Two-electron density-matrix bounds for triplet MgBe, (4e, 8o)

The bond length is set to 2.41 Å. H is the Coulomb Hamiltonian of 4 electrons in the 8 natural orbitals of a ³B₁ CASSCF/def2-SVP solution, with 6 inner orbitals (4 a₁, 1 b₁, 1 b₂) kept full. This finite model is defined by its integrals in double precision, and its lower bounds say nothing about the continuum.

Orbitals (C2v labels; main atomic weights):
1 (a₁): σ; Be 2s 51%, Mg 3s 45%
2 (a₁): σ*; Mg 3s 48%, Be 2s 43%
3 (b₁): π; Be 2p 58%, Mg 3p 41%
4 (a₁): σ; Be 2p 65%, Mg 3p 27%
5 (b₁): π*; Mg 3p 57%, Be 2p 42%
6 (b₂): π; Be 2p 75%, Mg 3p 20%
7 (a₁): σ*; Mg 3p 61%, Be 2p 23%
8 (b₂): π*; Mg 3p 70%, Be 2p 24%

The determinant Φ with occupations |21100000⟩ and unpaired spins up lies at −214.0411 hartree. E is H's lowest triplet eigenvalue, in millihartree (mEh) from there, and −E will be called the correlation energy. How closely does each positivity condition bound E, and what does it forbid?

Energy bounds are rounded outwards (lower ones down, upper ones up). The gaps and percentages that follow come from the printed numbers, and are rounded down where marked ≥.

⟨H⟩ is linear in the one- and two-electron density matrices (the moments), so its minimum under conditions that every state obeys is a lower bound, here certified in interval arithmetic. The minimizing moments are called the optimum. With annihilators a, occupations n = a†a and their total N, ⟨B†B⟩ ≥ 0 for any linear combination B of monomials aa (D), a†a† (Q) or a†a (G). For aaa (T1) or a†aa (T2), the three-electron terms cancel in ⟨B†B + BB†⟩ ≥ 0. With S_z = S = 1, the sum rules are ⟨X(N↑ − 3)⟩ = ⟨X(N↓ − 1)⟩ = ⟨XS₊⟩ = 0 for X = 1 or a†a. They fix 3 ↑↑, 3 ↑↓ and 0 ↓↓ electron pairs, and 10, 35 and 21 hole pairs. The 876 distinct moments fill blocks of these sizes.
operators | A₁ | A₂ | B₁ | B₂
D, Q, ΔS_z = 0 | 24 | 8 | 16 | 16
D, Q, ΔS_z = ±1 | 8 | 4 | 8 | 8
G, ΔS_z = 0 | 48 | 16 | 32 | 32
G, ΔS_z = ±1 | 24 | 8 | 16 | 16
T1, ΔS_z = ±1/2 | 64 | 48 | 56 | 56
T1, ΔS_z = ±3/2 | 12 | 16 | 14 | 14
T2, ΔS_z = ±1/2 | 224 | 144 | 184 | 184
T2, ΔS_z = ±3/2 | 64 | 48 | 56 | 56

H couples Φ by V = 63 mEh to a function with occupations |11110000⟩ that lies Δ = 265 above it, so those two alone reach about Δ/2 − √(V² + Δ²/4) = −14. Full CI (96 ³B₁ functions) gives a state Ψ with the leading weights |21100000⟩ 0.885, |11110000⟩ 0.030, |12001000⟩ 0.019, |01100200⟩ 0.014, |01120000⟩ 0.012, |10201000⟩ 0.0082 and occupations 1.860, 0.990, 0.974, 0.067, 0.047, 0.039, 0.012, 0.011. Ψ proves E ≤ −52.9188 and is numerically exact, so a lower bound's gap to that is its own slack. Among cheaper upper bounds, CISD (46 functions) gives −50.7 and CISDT (84 functions) gives −52.755, with excitations counted by orbital occupations.

In the ladder, Pauli caps each spin orbital at one electron. An eigenvalue is the least value of a condition's mean square over B with coefficients of norm 1, and the last column has those below −10⁻⁵ of the next two conditions, at each optimum.
conditions | E ≥ | gap | gap over −E | seconds | eigenvalues
D | −333 | 280.0812 | 529% | 0.4 | Q −0.92, G −2.2
D+Pauli | −236.4 | 183.4812 | 347% | 0.4 | Q −0.34, G −1.1
DQ | −156.3 | 103.3812 | 195% | 0.5 | G −0.40, T1 −0.23
DG | −55.75 | 2.8312 | 5.4% | 0.7 | T1 −0.0082
DQG | −55.75 | 2.8312 | 5.4% | 0.8 | T1 −0.0082, T2 −0.012
DQG+T1 | −55.36 | 2.4412 | 4.6% | 1.4 | T2 −0.0075
DQG+T2 | −52.9504 | 0.0316 | 0.060% | 9.6 | –
DQG+T1+T2 | −52.9504 | 0.0316 | 0.060% | 9.8 | –

The D+Pauli optimum violates Q, for example on orbitals 2 [σ*] and 3 [π]. For B = a†₂↑a†₃↑, B†B = (1−n₂↑)(1−n₃↑) = 1 − n₂↑ − n₃↑ + n₂↑n₃↑ has the mean 0.011 in Ψ, but −0.294 in that optimum. In all, Q closes 44% of the D+Pauli gap. Imposing this inequality alone gives E ≥ −233.9, or 3.1% of the gain from Q. All of Q on these 2 orbitals gives E ≥ −232.9, or 4.4% of that gain.

The DQ optimum violates G, for example on orbitals 1 [σ] and 2 [σ*]. For B = a†₁↑a₂↑, B†B = (1−n₁↑)n₂↑ = n₂↑ − n₁↑n₂↑ has the mean 0.037 in Ψ, but −0.212 in that optimum. In all, G closes 97% of the DQ gap. Imposing this inequality alone gives E ≥ −153.9, or 2.4% of the gain from G. All of G on these 2 orbitals gives E ≥ −145.7, or 11% of that gain.

Q adds next to nothing to DG.

The DQG optimum violates T1, for example on orbitals 1 [σ], 3 [π] and 5 [π*]. For B = a₅↑a₃↑a₁↓ (braces are anticommutators), {B†, B} = n₁↓n₃↑n₅↑ + (1−n₁↓)(1−n₃↑)(1−n₅↑) = 1 − n₁↓ − n₃↑ − n₅↑ + n₁↓n₃↑ + n₁↓n₅↑ + n₃↑n₅↑ has the mean 0.0007 in Ψ, but −0.0015 in that optimum. In all, T1 closes 14% of the DQG gap. Imposing this inequality alone gains next to nothing. All of T1 on these 3 orbitals gains next to nothing.

The DQG optimum violates T2, for example on orbitals 3 [π] and 5 [π*]. For B = a†₃↓a₅↑a₃↑, {B†, B} = n₃↑(1−n₃↓)n₅↑ + (1−n₃↑)n₃↓(1−n₅↑) = n₃↓ − n₃↑n₃↓ + n₃↑n₅↑ − n₃↓n₅↑ has the mean 0.002 in Ψ, but −0.009 in that optimum. In all, T2 closes 99% of the DQG gap. Imposing this inequality alone gives E ≥ −55.48, or 9.6% of the gain from T2. All of T2 on these 2 orbitals gives E ≥ −55.48, or 9.6% of that gain.

T2 closes 99% of the DQG+T1 gap. Its eigenvalue −0.0075 at that optimum belongs to B = 0.91 a†₁↓a₄↑a₂↑ − 0.19 a†₁↓a₇↑a₂↑ − 0.19 a†₄↓a₄↑a₂↑ − 0.16 a†₄↓a₈↑a₆↑ − 0.13 a†₄↓a₇↑a₄↑ + …

The optima's moments, here and above, are uncertified. In this selection, n with no arrow counts both spins, and S is an orbital's spin.
rounded mean of | Ψ | DQG+T1+T2 | DQG+T1 | DQG | DQ
n₁ | 1.860 | 1.860 | 1.848 | 1.848 | 1.545
n₂ | 0.990 | 0.990 | 0.989 | 0.992 | 0.982
n₃ | 0.974 | 0.973 | 0.950 | 0.945 | 0.438
n₄ | 0.067 | 0.068 | 0.079 | 0.080 | 0.343
n₅ | 0.047 | 0.048 | 0.049 | 0.050 | 0.135
n₆ | 0.039 | 0.040 | 0.056 | 0.055 | 0.352
n₇ | 0.012 | 0.012 | 0.014 | 0.015 | 0.067
n₈ | 0.011 | 0.011 | 0.015 | 0.015 | 0.137
a†₆↑a†₆↓a₁↓a₁↑ | −0.110 | −0.110 | −0.116 | −0.114 | −0.239
a†₄↑a†₄↓a₁↓a₁↑ | −0.104 | −0.104 | −0.103 | −0.103 | −0.173
a†₅↑a†₅↓a₁↓a₁↑ | −0.044 | −0.044 | −0.044 | −0.044 | 0.042
S₂·S₃ | 0.227 | 0.226 | 0.222 | 0.223 | 0.010
S₂·S₄ | −0.015 | −0.015 | −0.013 | −0.012 | −0.003

So −52.9504 ≤ E ≤ −52.9188. CISD provably holds at least 50.7/55.75 ≥ 90.9% of the correlation energy by DQG, and 50.7/52.9504 ≥ 95.7% by DQG+T1+T2.